The first gap of a non-separable two-dimensional optical lattice, without searching the zone

An atom in the infinite continuum has H = −(∂x² + 0.75∂y²) + V, of period 2π in each coordinate, with

V = −C₁ − C₂ + 0.6 C₃
C₁ = cos x
C₂ = cos y
C₃ = cos x cos y

All quantities are dimensionless, and Eₙ(k) is the nth Bloch level. Bound Δ = min E₂(k) − max E₁(k).

Bounds are rounded outwards (lower ones down, upper ones up). Percentages and bounds on Δ come from the printed numbers.

First compare with separable potentials. For factors in [−1, 1], a product falls short of 1 by at most the sum of their shortfalls, and is at most the mean of their squares. Both bounds are exact at the origin:

−1 + cos x + cos y ≤ C₃ ≤ 1/2 + (1/4) cos 2x + (1/4) cos 2y
V ≥ V₋ = −0.6 − 0.4 cos x − 0.4 cos y
V ≤ V₊ = 0.3 − cos x + 0.15 cos 2x − cos y + 0.15 cos 2y

Their bands are sums of one-dimensional bands, whose edges are periodic or antiperiodic levels. Leaving out the constants:

axis | V₋: band 1 starts above | V₋: band 2 starts above | V₊: band 1 ends below
x | −0.076 | 0.427 | −0.320
y | −0.097 | 0.357 | −0.399

So E₁ ≤ 0.3 − 0.32 − 0.399 = −0.419 and, exciting along y, E₂ ≥ −0.6 − 0.076 + 0.357 = −0.319. That proves Δ ≥ 0.1.

Next put walls at x, y = ±π. Every Bloch state is allowed by free (Neumann) walls, and every state within hard (Dirichlet) walls obeys any Bloch condition. So at all k, E₂ is at least the second free level N₂, and E₁ at most the first hard level D₁. The box's states separate by parity. Term by term V ≥ −(1×1 + 1×1 + 0.6×1) = −2.6, and subdividing the cell proves V ≥ v = −1.41.

The factor cosⁿ(x/2) vanishes on the walls, and has ⟨−∂x²⟩ = n²/(8n − 4) and ⟨cos hx⟩ = n!²/[(n − h)!(n + h)!]. The product with n = 2 and 2 has kinetic energy 1/3 + 1/4, and ⟨C₁⟩ = 2/3, ⟨C₂⟩ = 2/3 and ⟨C₃⟩ = 4/9. So D₁ ≤ −0.483, which with the bound from V₋ gives Δ ≥ 0.164.

N₂ is the least of the second all-even free level and the other parities' lowest ones. To see how one is bounded, take the lowest that is odd only in y.

function | kinetic energy t | mean square
f₁ = sin(y/2) | 0.1875 | 1/2
f₂ = cos x sin(y/2) | 1.1875 | 1/4
f₃ = sin(3y/2) | 1.6875 | 1/2
f₄ = cos x sin(3y/2) | 2.6875 | 1/4
f₅ = cos 2x sin(y/2) | 4.1875 | 1/4
f₆ = cos 2x sin(3y/2) | 5.6875 | 1/4

C₁f₁ = f₂
C₂f₁ = −(1/2) f₁ + (1/2) f₃
C₃f₁ = −(1/2) f₂ + (1/2) f₄
Vf₁ = 0.5 f₁ − 1.3 f₂ − 0.5 f₃ + 0.3 f₄
C₁f₂ = (1/2) f₁ + (1/2) f₅
C₂f₂ = −(1/2) f₂ + (1/2) f₄
C₃f₂ = −(1/4) f₁ + (1/4) f₃ − (1/4) f₅ + (1/4) f₆
Vf₂ = −0.65 f₁ + 0.5 f₂ + 0.15 f₃ − 0.5 f₄ − 0.65 f₅ + 0.15 f₆

Orthogonal to f₁ and f₂, H ≥ t + v ≥ 1.6875 − 1.41 = 0.2775. So E = −0.17 is a lower bound if the Schur complement of H − E on f₁ and f₂ is nonnegative. Each other function lowers that by at most the product of its couplings over t + v − E, which leaves 1/2 × [[a, b], [b, c]], with
a = 0.8575 − 0.25/0.4475 − 0.045/1.4475 ≥ 0.267
c = 0.92875 − 0.0225/0.4475 − 0.125/1.4475 − 0.21125/2.9475 − 0.01125/4.4475 ≥ 0.717
|b| = |−0.65 + 0.075/0.4475 + 0.075/1.4475| ≤ 0.431
As a > 0 and ac ≥ b², this level is at least −0.17. That is above the −0.319 from V₋.

In large bases of sines and cosines, Ritz's method and a Schur complement, with V ≥ −1.41 on the omitted functions, give:

walls | first function | its energy | lowest level | second level
free | 1 | 0 | [−0.620, −0.619] | [0.467, 0.468]
free | sin(y/2) | 0.6875 | [0.03523, 0.03524] | –
free | sin(x/2) | 0.75 | [0.043, 0.044] | –
free | sin(x/2) sin(y/2) | 1.5875 | [1.054, 1.055] | –
hard | cos(x/2) cos(y/2) | −0.4125 | [−0.51897, −0.51896] | –

So N₂ ≥ 0.03523, from the sin(y/2) level, D₁ ≤ −0.51896, and Δ ≥ 0.55419. Conversely, E₂ ≤ 0.03524 at k = (0, 1/2) and E₁ ≥ −0.51897 at (1/2, 1/2), so Δ ≤ 0.55421. Reflected in the walls, a box's states are Bloch states, and here the walls lose nothing within the precision. Smaller bases, with at least one function for each level, fall short of that upper bound on Δ as follows.

kinetic energy up to | free functions | N₂ ≥ | D₁ ≤ | Δ ≥ | relative shortfall | time
1 | 7 | −0.87 | −0.41 | −0.46 | 183% | 8 ms
2.5 | 13 | −0.015 | −0.517 | 0.502 | 9.4% | 26 ms
5 | 24 | 0.03517 | −0.51855 | 0.55372 | 0.088% | 9 ms
10 | 44 | 0.03523 | −0.51896 | 0.55419 | 0.0036% | 9 ms

Moving one pair of walls to 0 and 2π gives N₂ ≥ −0.553 and D₁ ≤ 0.053 for x; N₂ ≥ −0.591 and D₁ ≤ 0.062 for y. Each of these fails to separate the bands.